A one-dimensional cluster A₂B₂ with contact forces

The real line holds two bosons A of mass 9 and two bosons B of mass 4. H = Σpᵢ²/2mᵢ + Σgᵢⱼδ(xᵢ − xⱼ) over six pairs (ħ = 1), where g(AA) = −3, g(AB) = −1 and g(BB) = 1. Is A₂B₂ stable, and where is the bottom E of its spectrum?

Decimal bounds, including those on the margin of stability, are rounded outwards (lower ones down, upper ones up). Percentages come from the printed bounds.

A pair of reduced mass μ has the cusp exp(−κ|x|), with κ = −μg: κ(AA) = 3 × 9/2 = 27/2, κ(AB) = 1 × 36/13 = 36/13 and κ(BB) = −1 × 2 = −2. So A₂ is bound at −½ × 27/2 × 3 = −81/4 and AB is bound at −½ × 36/13 × 1 = −18/13.

Hall–Post: the internal kinetic energy is the sum of the pairs' relative ones with weights (mᵢ + mⱼ)/26, and each weight divides that pair's energy. Dropping the BB repulsion leaves E ≥ −(81/4)/(9/13) − 4 × (18/13)/(1/2) = −2097/52 ≥ −40.3270.

Barta: E is at least the least Hψ/ψ of any positive ψ. The product ψ of the six cusps cancels every δ, and decays in each gap at the rate a = Σκ of the pairs spanning it. With vᵢ = −∂ᵢ ln ψ/mᵢ, the four orderings up to reflection have
ordering | a | v | Hψ/ψ = −Σ½mv² | probability, rounded to sum to 1
AABB | 495/26, 144/13, 46/13 | −55/26, 23/26, 49/26, 23/26 | −27225/1352 − 4761/1352 − 2401/338 − 529/338 = −1681/52 | 0.2891
ABAB | 495/26, 443/26, 46/13 | −55/26, 1/2, 3/2, 23/26 | −27225/1352 − 1/2 − 81/8 − 529/338 = −1681/52 | 0.1879
ABBA | 495/26, 443/26, 495/26 | −55/26, 1/2, −1/2, 55/26 | −27225/1352 − 1/2 − 1/2 − 27225/1352 = −27901/676 | 0.0175
BAAB | 46/13, 443/26, 46/13 | −23/26, −3/2, 3/2, 23/26 | −529/338 − 81/8 − 81/8 − 529/338 = −15805/676 | 0.5055
The least value, in ABBA, proves E ≥ −27901/676 ≥ −41.2737. The probabilities go as 1/Πa, halved for ABBA and BAAB with no separate mirror image, and averaging with their unrounded values gives E ≤ −27.9601.

The v need not be a gradient. Squaring ∂ᵢ + mᵢvᵢ proves E ≥ −max Σ½mv² whenever the separation speeds of two neighbours, before and after their exchange, add up to at least −2g: 6 for AA, 2 for AB and −2 for BB. The optimum rounds to this, with v reversed and negated in mirror images.
ordering | v | Σ½mv²
AABB | −2.01, 0.99, 1.65, 0.65 | 28.8809
ABAB | −1.96, 0.07, 1.41, 1.15 | 28.88845
ABBA | −1.76, 0.5, −0.5, 1.76 | 28.8784
BAAB | −1.47, −1.5, 1.5, 1.47 | 28.8936
In AABB, for instance, AA has 2 × 3 = 6, AB has 0.66 + 1.34 = 2 with ABAB and BB has 2 × (−1) = −2. Hence E ≥ −28.8936.

For an upper bound, let the rate in a gap depend freely on the two groups that it separates: a = 18.5 for A–AB₂, 4.7 for B–A₂B, 10.8 for A₂–B₂ and 18 for AB–AB.
ordering | probability | v | Σ½mv² | contacts Σga
AABB | 0.3500 | −37/18, 77/90, 1.525, 1.175 | 29.72 | −55.5 − 10.8 + 4.7 = −61.6
ABAB | 0.2100 | −37/18, 0.125, 133/90, 1.175 | 31.63 | −18.5 − 18 − 4.7 = −41.2
ABBA | 0.0267 | −37/18, 0.125, −0.125, 37/18 | 38.09 | −18.5 + 18 − 18.5 = −19
BAAB | 0.4133 | −1.175, −133/90, 133/90, 1.175 | 25.18 | −4.7 − 54 − 4.7 = −63.4
The unrounded entries give E ≤ −28.4558, and sums of 3, 8 and 24 such functions, with identical particles told apart and then symmetrized, give −28.5305, −28.5917 and −28.6050 (0.78 s).

Against E ≤ −28.6050, relative gaps are 41% for Hall–Post, 44% for Barta and 0.98% for the unrounded v, whose bound is −28.8867 (7 ms). Dropping the BB repulsion lowers that to −31.106. Uncertified, the optimum's multipliers (and the trial state) give probability 0.331 (0.384) to BAAB, 0.416 (0.373) to AABB and 0.221 (0.217) to ABAB, the trial state's three likeliest orderings, while ⟨δ⟩ is 13.94 (13.92) for AA, 4.37 (4.35) for AB and 1.53 (1.93) for BB.

The same bound on the fragments gives thresholds of at least −25.6263 for B + A₂B, −81/4 for A₂ + B₂, −36/13 for AB + AB and at least −2.1954 for A + AB₂. So A₂B₂ is stable, by at least 2.9787, or about 10% of |E|.